A Schur complement for the quantum Fredrickson–Andersen model on an open chain of three sites

The bonds ⟨ij⟩ are 1–2, 2–3. Each site is 0 or 1 (excited, at energy δ), and at least one is excited. A site flips with amplitude −g times its number of excited neighbours. Enclose the lowest eigenvalue E₀ for
  (a) g = 1; δ = −4 on site 2 and 12 elsewhere
  (b) g = 2 on site 2 and 1 elsewhere; δ = 4 on site 2 and 8 elsewhere
  (c) g = 1; δ = −4
  (d) g = 1; δ = 3 on site 2 and 6 elsewhere

Bounds, including intermediate ones, are rounded outwards (lower ones down, upper ones up). Percentages come from the rounded numbers as printed.

(a) No off-diagonal element is positive, so by Perron–Frobenius some ground state is nonnegative and has every symmetry. Up to the site permutation (1 3), the amplitudes (with their weights) are ψ₁ on 100 (2), ψ₂ on 010 (1), ψ₃ on 110 (2), ψ₄ on 101 (1), ψ₅ on 111 (1). The weight w counts the configurations that share an amplitude. H is symmetric for the squared norm Σ wψ², and ⟨H⟩ = Σ wψ(Hψ)/Σ wψ². On the amplitudes, H acts as
  (Hψ)₁ = 12ψ₁ − ψ₃
  (Hψ)₂ = −4ψ₂ − 2ψ₃
  (Hψ)₃ = −ψ₁ − ψ₂ + 8ψ₃ − ψ₅
  (Hψ)₄ = 24ψ₄ − 2ψ₅
  (Hψ)₅ = −2ψ₃ − 2ψ₄ + 20ψ₅

Single out ψ₂, which has the lowest diagonal entry. Call its index a, and write Hₐₖ for the coefficient of ψₖ in (Hψ)ₐ. The block Q of the other amplitudes has no positive off-diagonal element. So for any positive vector u, it exceeds the diagonal matrix of the ratios dₖ = (Qu)ₖ/uₖ by a sum of squares. Eliminating those amplitudes then proves H ≥ E, if E is below every dₖ and Σₖ HₐₖHₖₐ/(dₖ − E) ≤ Hₐₐ − E. With u = (1, …, 1) the ratios are 11, 6, 22, 16, and E = −4.2 passes:
  2/(6 + 4.2) ≤ 0.1961 ≤ −4 + 4.2 = 0.2.

With u = (1, 3, 1, 1) the ratios are 9, 22/3, 22, 12, and E = −4.18 passes:
  2/(22/3 + 4.18) ≤ 0.1738 ≤ −4 + 4.18 = 0.18.

For an upper bound, ψ = (0, 12, 1, 0, 0) has Hψ = (−1, −50, −4, 0, −2) and ⟨H⟩ = (−600 − 8)/(144 + 2) = −304/73 ≤ −4.1643. Second-order perturbation theory, Hₐₐ − Σₖ HₐₖHₖₐ/(Hₖₖ − Hₐₐ), gives −4 − 1/6 ≈ −4.167, within the bounds.

Hence −4.18 ≤ E₀ ≤ −4.1643, a gap of 9.6% of the trial energy's depth below the best unsymmetrized configuration (at −4). Numerically (uncertified) E₀ ≈ −4.1664, so the lower bound has 87% of the slack.

(b) Now
  (Hψ)₁ = 8ψ₁ − 2ψ₃
  (Hψ)₂ = 4ψ₂ − 2ψ₃
  (Hψ)₃ = −2ψ₁ − ψ₂ + 12ψ₃ − ψ₅
  (Hψ)₄ = 16ψ₄ − 4ψ₅
  (Hψ)₅ = −2ψ₃ − 4ψ₄ + 20ψ₅

Single out ψ₂. With u = (1, …, 1) the ratios are 6, 9, 12, 14, and E = 3.62 passes:
  2/(9 − 3.62) ≤ 0.3718 ≤ 4 − 3.62 = 0.38.

With u = (1, 2, 1, 1) the ratios are 4, 21/2, 12, 12, and E = 3.7 passes:
  2/(21/2 − 3.7) ≤ 0.2942 ≤ 4 − 3.7 = 0.3.

For an upper bound, ψ = (1, 15, 2, 0, 0) has Hψ = (4, 56, 7, 0, −4) and ⟨H⟩ = (8 + 840 + 28)/(2 + 225 + 8) = 876/235 ≤ 3.7277. Second-order perturbation theory gives 4 − 1/4 = 3.75, provably too high.

Hence 3.7 ≤ E₀ ≤ 3.7277, a gap of 10% of the trial energy's depth below the best unsymmetrized configuration (at 4). Numerically E₀ ≈ 3.7226, so the lower bound has 82% of the slack.

(c) Now
  (Hψ)₁ = −4ψ₁ − ψ₃
  (Hψ)₂ = −4ψ₂ − 2ψ₃
  (Hψ)₃ = −ψ₁ − ψ₂ − 8ψ₃ − ψ₅
  (Hψ)₄ = −8ψ₄ − 2ψ₅
  (Hψ)₅ = −2ψ₃ − 2ψ₄ − 12ψ₅

Single out ψ₅. With u = (1, …, 1) the ratios are −5, −6, −10, −8, and E = −13.35 passes:
  2/(−10 + 13.35) + 4/(−8 + 13.35) ≤ 1.3447 ≤ −12 + 13.35 = 1.35.

With u = (1, 1, 2, 3) the ratios are −6, −8, −9, −8, and E = −13.24 passes:
  2/(−9 + 13.24) + 4/(−8 + 13.24) ≤ 1.2351 ≤ −12 + 13.24 = 1.24.

For an upper bound, ψ = (1, 1, 6, 11, 28) has Hψ = (−10, −16, −78, −144, −370) and ⟨H⟩ = (−20 − 16 − 936 − 1584 − 10360)/(2 + 1 + 72 + 121 + 784) = −3229/245 ≤ −13.1795. Second-order perturbation theory gives −12 − 1/2 − 1 = −13.5, provably too low.

Hence −13.24 ≤ E₀ ≤ −13.1795, a gap of 5.1% of the trial energy's depth below the best unsymmetrized configuration (at −12). Numerically E₀ ≈ −13.1835, so the lower bound has 93% of the slack.

(d) Now
  (Hψ)₁ = 6ψ₁ − ψ₃
  (Hψ)₂ = 3ψ₂ − 2ψ₃
  (Hψ)₃ = −ψ₁ − ψ₂ + 9ψ₃ − ψ₅
  (Hψ)₄ = 12ψ₄ − 2ψ₅
  (Hψ)₅ = −2ψ₃ − 2ψ₄ + 15ψ₅

Single out ψ₂. With u = (1, …, 1) the ratios are 5, 7, 10, 11, and E = 2.55 passes:
  2/(7 − 2.55) ≤ 0.4495 ≤ 3 − 2.55 = 0.45.

With u = (1, 2, 1, 1) the ratios are 4, 8, 10, 9, and E = 2.62 passes:
  2/(8 − 2.62) ≤ 0.3718 ≤ 3 − 2.62 = 0.38.

For an upper bound, ψ = (1, 29, 5, 0, 1) has Hψ = (1, 77, 14, −2, 5) and ⟨H⟩ = (2 + 2233 + 140 + 5)/(2 + 841 + 50 + 1) = 1190/447 ≤ 2.6622. Second-order perturbation theory gives 3 − 1/3 ≈ 2.667, provably too high.

Hence 2.62 ≤ E₀ ≤ 2.6622, a gap of 12% of the trial energy's depth below the best unsymmetrized configuration (at 3). Numerically E₀ ≈ 2.6595, so the lower bound has 94% of the slack.